Closed-walk bounds for the Kitaev model on a partly bond-decorated square-octagon lattice, K = (1, 1)

Spins 1/2, with their three Pauli matrices Γ, sit on the infinite square-octagon lattice with an extra site on each bond of one kind. Its 2D cell has six sites (A1 to A4, B1, B2), and B2(−1,0) is B2 shifted by (−1,0) cells. Each cell's eight bonds form two symmetry classes:
class 1, K₁ = 1: A1–A2, A1–A3, A2–A4, A3–A4 (original bonds, making squares)
class 2, K₂ = 1: A1–B1, A2–B2, A3–B2(−1,0), A4–B1(0,1) (making three-site paths)
A site uses a different Γ for each of its bonds in H = Σ K ΓᵢΓⱼ. Bound the ground-state energy per site, e, without assuming a flux sector.

Bounds are rounded outwards (lower ones down, upper ones up), and any percentage after “over” down. Gaps come from the printed bounds.

Kitaev's mapping turns H into free Majorana fermions with conserved bond signs uᵢⱼ = −uⱼᵢ = ±1. For the best signs, e = −⟨|ε|⟩/2, averaged over the eigenvalues ε of Mᵢⱼ = iKuᵢⱼ. Row sums show |ε| ≤ 3. The moments μₙ = ⟨εⁿ⟩ count closed walks, and odd loops cancel against their reverses. Let w₁ be the mean product of iu around these loops, from −1 (π flux) to 1:
w₁: A1–A2–A4–A3, one square a cell
With ΣK² = 3 at A1 and 2 at B1,
  μ₂ = 8/3
  μ₄ = 12 + (4/3)w₁
  μ₆ = 188/3 + 16w₁
  μ₈ = 352 + (416/3)w₁

Cauchy–Schwarz gives e ≥ −√μ₂/2 ≥ −0.8165. An even polynomial that touches t = |ε| from above at 1 and 2 uses more:
  44 + 75t² − 12t⁴ + t⁶ − 108t = (t − 1)²(t − 2)²(11 + 6t + t²) ≥ 0.
Averaging gives 108⟨|ε|⟩ ≤ 488/3 for any flux. So e ≥ −61/81 > −0.7531.

For a trial sector, take u = 1 along each bond as listed, but −1 on A2–A4, repeated in every cell. Then w₁ = −1, and this sector has μ₄ = 32/3 and μ₆ = 140/3. Hölder's inequality gives e ≤ −√(μ₂³/μ₄)/2 ≤ −0.6666, and polynomials under |ε| of degree 8, 12, 16, 20 and 60 give −0.7030, −0.7228, −0.7296, −0.7312 and −0.7346. An uncertified band sum is −0.7348.

Any even polynomial above |ε| on [0, 3] bounds e from below once every loop is given its worst flux. A linear program picks one of each degree, and Sturm's theorem checks it. The last two columns describe the uncertified optimum, and like the gap they use the loop relations.
degree | loop types | e ≥ | with loop relations | relative gap to −0.7346 | touches at t | w₁
2 | 0 | −0.8165 | −0.8165 | 11% | 1.6 | –
4 | 1 | −0.7886 | −0.7886 | 7.4% | 1.5, 3.0 | −1
6 | 1 | −0.7505 | −0.7505 | 2.2% | 0.8, 2.1 | −1.00
8 | 1 | −0.7466 | −0.7466 | 1.6% | 0.7, 2.1, 3.0 | −1
10 | 1 | −0.7385 | −0.7385 | 0.53% | 0.6, 1.7, 2.3 | −0.94
12 | 3 | −0.7385 | −0.7378 | 0.44% | 0.5, 1.7, 2.2, 3.0 | −1
14 | 4 | −0.7371 | −0.7371 | 0.34% | 0.5, 1.6, 2.0, 2.3 | −0.99
16 | 6 | −0.7368 | −0.7368 | 0.30% | 0.5, 1.4, 1.8, 2.2, 3.0 | −0.99
18 | 8 | −0.7366 | −0.7364 | 0.25% | 0.5, 1.1, 1.7, 2.2, 2.4 | −1.00
20 | 15 | −0.7365 | −0.7361 | 0.20% | 0.5, 1.0, 1.7, 2.2, 2.3, 3.0 | −0.99
The 158 loop relations at degree 20 are the linear inequalities that follow when two loops' signs fix that of a third.

The best lower bound is the table's entry for degree 20 with loop relations, from a separate polynomial that isn't printed. So −0.7361 ≤ e ≤ −0.7346. At degree 20 with the loop relations, w₁ ≥ −0.85 would force e ≥ −0.7344, so over 92% of those squares have π flux.